Order of two Bloch levels at M in a hexagonal lattice with plane group p6mm

A particle in the infinite continuum has H = −∇² + V, with

V = −1.5 C₁ − 0.8 C₂ + 0.5 C₃
C₁ = cos(2x − y) + cos(x − 2y) + cos(x + y)
C₂ = cos 2x + cos 2y + cos(2x − 2y)
C₃ = cos(3x − 2y) + cos(3x − y) + cos(2x − 3y) + cos(2x + y) + cos(x − 3y) + cos(x + 2y)

The coordinates are the phases bᵢ·r of the cell's reciprocal basis, so ∇² = ∂x² + ∂x∂y + ∂y², with energies in units of ħ²b₁²/2m. Reciprocal vectors G = (h, j) have integer entries, and |G|² = h² + hj + j².

At Bloch vector k = (1/2, 0), sector A is odd under (x, y) → (−x, −x + y) and (−x, −y). Sector B is even under (−x, −x + y) and (x, x − y). Bound their lowest levels, E_A and E_B, and Δ = E_B − E_A.

Bounds are rounded outwards (lower ones down, upper ones up), and each term in a sum's upper bound is rounded up. Percentages, and bounds on Δ for this V, come from the printed numbers.

Term by term V ≥ −(1.5×3 + 0.8×3 + 0.5×6) = −9.9, and subdividing the cell proves V ≥ v = −4.81.

Sector A has symmetrized waves of kinetic energy 0.25, 1.75, 2.25, …, of which ten are needed.

function | kinetic energy t | mean square
f₁ = sin(x/2) | 0.25 | 1/2
f₂ = sin(3x/2 − y) + sin(x/2 + y) | 1.75 | 1
f₃ = sin(3x/2) | 2.25 | 1/2
f₄ = sin(3x/2 − 2y) − sin(x/2 − 2y) | 3.25 | 1
f₅ = sin(5x/2 − y) + sin(3x/2 + y) | 4.75 | 1
f₆ = sin(5x/2 − 2y) + sin(x/2 + 2y) | 5.25 | 1
f₇ = sin(5x/2) | 6.25 | 1/2
f₈ = sin(5x/2 − 3y) − sin(x/2 − 3y) | 7.75 | 1
f₉ = sin(7x/2 − 2y) + sin(3x/2 + 2y) | 9.25 | 1
f₁₀ = sin(7x/2 − y) + sin(5x/2 + y) | 9.75 | 1

C₁f₁ = −(1/2) f₂ + (1/2) f₄ + (1/2) f₅
C₂f₁ = −(1/2) f₃ − (1/2) f₄ + (1/2) f₆ + (1/2) f₇
C₃f₁ = −(1/2) f₅ − (1/2) f₆ + (1/2) f₈ + (1/2) f₉ + (1/2) f₁₀
Vf₁ = 0.75 f₂ + 0.4 f₃ − 0.35 f₄ − f₅ − 0.65 f₆ − 0.4 f₇ + 0.25 f₈ + 0.25 f₉ + 0.25 f₁₀

So f₁ has energy θ = 0.25, and squared couplings (after normalization) w₂ = 0.75²×2 = 1.125, w₃ = 0.4² = 0.16, w₄ = 0.35²×2 = 0.245, w₅ = 1²×2 = 2, w₆ = 0.65²×2 = 0.845, w₇ = 0.4² = 0.16, w₈ = 0.25²×2 = 0.125, w₉ = 0.25²×2 = 0.125 and w₁₀ = 0.25²×2 = 0.125. Orthogonal to f₁, H ≥ t + v ≥ 1.75 − 4.81 = −3.06. By the Schur complement, any E below −3.06 with Σ w/(t + v − E) ≤ θ − E is a lower bound. At E = −3.5 the sum is 1.125/0.44 + 0.16/0.94 + 0.245/1.94 + 2/3.44 + 0.845/3.94 + 0.16/4.94 + 0.125/6.44 + 0.125/7.94 + 0.125/8.44 ≤ 2.557 + 0.171 + 0.127 + 0.582 + 0.215 + 0.033 + 0.020 + 0.016 + 0.015 = 3.736, and θ − E = 3.75, so E_A ≥ −3.5. Temple's inequality gives nothing from f₁, since −3.06, the bound on the sector's second level, doesn't exceed θ. V averages −0.6 in f₂, so f₁ + u f₂ has energy (0.25 + 3 u + 2.3 u²)/(1 + 2 u²), and u = −0.47 gives E_A ≤ −0.45.

Sector B starts at t = 0.25, 0.75, 1.75, …, of which eleven are needed.

function | t | mean square
g₁ = cos(x/2) | 0.25 | 1/2
g₂ = cos(3x/2 − y) + cos(x/2 + y) | 1.75 | 1
g₃ = cos(3x/2) | 2.25 | 1/2
g₄ = cos(3x/2 − 2y) + cos(x/2 − 2y) | 3.25 | 1
g₅ = cos(5x/2 − y) + cos(3x/2 + y) | 4.75 | 1
g₆ = cos(5x/2 − 2y) + cos(x/2 + 2y) | 5.25 | 1
g₇ = cos(5x/2) | 6.25 | 1/2
g₈ = cos(3x/2 − 3y) | 6.75 | 1/2
g₉ = cos(5x/2 − 3y) + cos(x/2 − 3y) | 7.75 | 1
g₁₀ = cos(7x/2 − 2y) + cos(3x/2 + 2y) | 9.25 | 1
g₁₁ = cos(7x/2 − y) + cos(5x/2 + y) | 9.75 | 1

C₁g₁ = (1/2) g₂ + (1/2) g₄ + (1/2) g₅
C₂g₁ = (1/2) g₃ + (1/2) g₄ + (1/2) g₆ + (1/2) g₇
C₃g₁ = (1/2) g₅ + (1/2) g₆ + g₈ + (1/2) g₉ + (1/2) g₁₀ + (1/2) g₁₁
Vg₁ = −0.75 g₂ − 0.4 g₃ − 1.15 g₄ − 0.5 g₅ − 0.15 g₆ − 0.4 g₇ + 0.5 g₈ + 0.25 g₉ + 0.25 g₁₀ + 0.25 g₁₁

Here θ = 0.25, and w₂ = 0.75²×2 = 1.125, w₃ = 0.4² = 0.16, w₄ = 1.15²×2 = 2.645, w₅ = 0.5²×2 = 0.5, w₆ = 0.15²×2 = 0.045, w₇ = 0.4² = 0.16, w₈ = 0.5² = 0.25, w₉ = 0.25²×2 = 0.125, w₁₀ = 0.25²×2 = 0.125 and w₁₁ = 0.25²×2 = 0.125. E must stay below 0.75 − 4.81 = −4.06. At E = −4.07 the sum is 1.125/1.01 + 0.16/1.51 + 2.645/2.51 + 0.5/4.01 + 0.045/4.51 + 0.16/5.51 + 0.25/6.01 + 0.125/7.01 + 0.125/8.51 + 0.125/9.01 ≤ 1.114 + 0.106 + 1.054 + 0.125 + 0.010 + 0.030 + 0.042 + 0.018 + 0.015 + 0.014 = 2.528, and θ − E = 4.32, so E_B ≥ −4.07. Temple fails, as −4.06 ≤ θ. V averages 0 in g₄, so g₁ + u g₄ has energy (0.25 − 4.6 u + 6.5 u²)/(1 + 2 u²), and u = 0.31 gives E_B ≤ −0.46.

So far −3.62 ≤ Δ ≤ 3.04, which leaves the order open. Now let P project on a sector's n functions of least kinetic energy, listed above or not. Ritz's upper bound ignores the rest. Schur's lower bound keeps the couplings to them, but lowers V to −4.81 among them. Aronszajn's lowers W = V + 4.81 ≥ 0 to WP(PWP)⁻¹PW, and also bounds the second level, which Temple's inequality needs.

sector | n | Ritz (upper) | Schur | Aronszajn | Temple | (upper − best lower)/splitting | time
A | 1 | 0.25 | −3.50 | −3.17 | no bound | 1015% | 3 ms
A | 3 | −0.55 | −2.48 | −2.00 | no bound | 430% | 3 ms
A | 7 | −1.04 | −1.38 | −1.32 | −2.03 | 83% | 3 ms
A | 16 | −1.2200 | −1.2280 | −1.2275 | −1.2820 | 2.2% | 4 ms
A | 36 | −1.226400 | −1.226415 | −1.226414 | −1.226653 | 0.0042% | 6 ms
A | 81 | −1.22641265 | −1.22641266 | −1.22641267 | −1.22641267 | 3.0×10⁻⁶% | 11 ms
B | 1 | 0.25 | −4.07 | −4.07 | no bound | 1282% | 3 ms
B | 3 | −0.73 | −3.40 | −2.85 | no bound | 629% | 3 ms
B | 7 | −1.48 | −1.67 | −1.63 | −5.45 | 45% | 3 ms
B | 16 | −1.56288 | −1.56343 | −1.56341 | −1.58761 | 0.16% | 4 ms
B | 36 | −1.5633352 | −1.5633389 | −1.5633388 | −1.5636441 | 0.0011% | 5 ms

Hence −0.33692615 ≤ Δ ≤ −0.33692254, and B is lower. Among all the levels at this k (uncertified), E_A is band 2 and E_B is band 1.

First-order perturbation theory gives Δ = 0, missing the splitting. Second order gives 0.25 − 1.125/1.5 − 0.16/2 − 0.245/3 − 2/4.5 − 0.845/5 − 0.16/6 − 0.125/7.5 − 0.125/9 − 0.125/9.5 ≈ −1.345 for A, which is provably too low, by about 35% of |Δ|. For B it gives 0.25 − 1.125/1.5 − 0.16/2 − 2.645/3 − 0.5/4.5 − 0.045/5 − 0.16/6 − 0.25/6.5 − 0.125/7.5 − 0.125/9 − 0.125/9.5 ≈ −1.691, which is provably too low, by about 38% of |Δ|.

With λV in place of V, the two unrounded second-order sums predict Δ ≈ −0.3451 λ².

λ | predicted | certified Δ
−1 | −0.345 | [−0.109, −0.108]
0.25 | −0.0216 | [−0.0279, −0.0278]
0.5 | −0.0863 | [−0.125, −0.124]
1 | −0.345 | [−0.337, −0.336]
2 | −1.38 | [−0.461, −0.460]
4 | −5.52 | [−0.153, −0.152]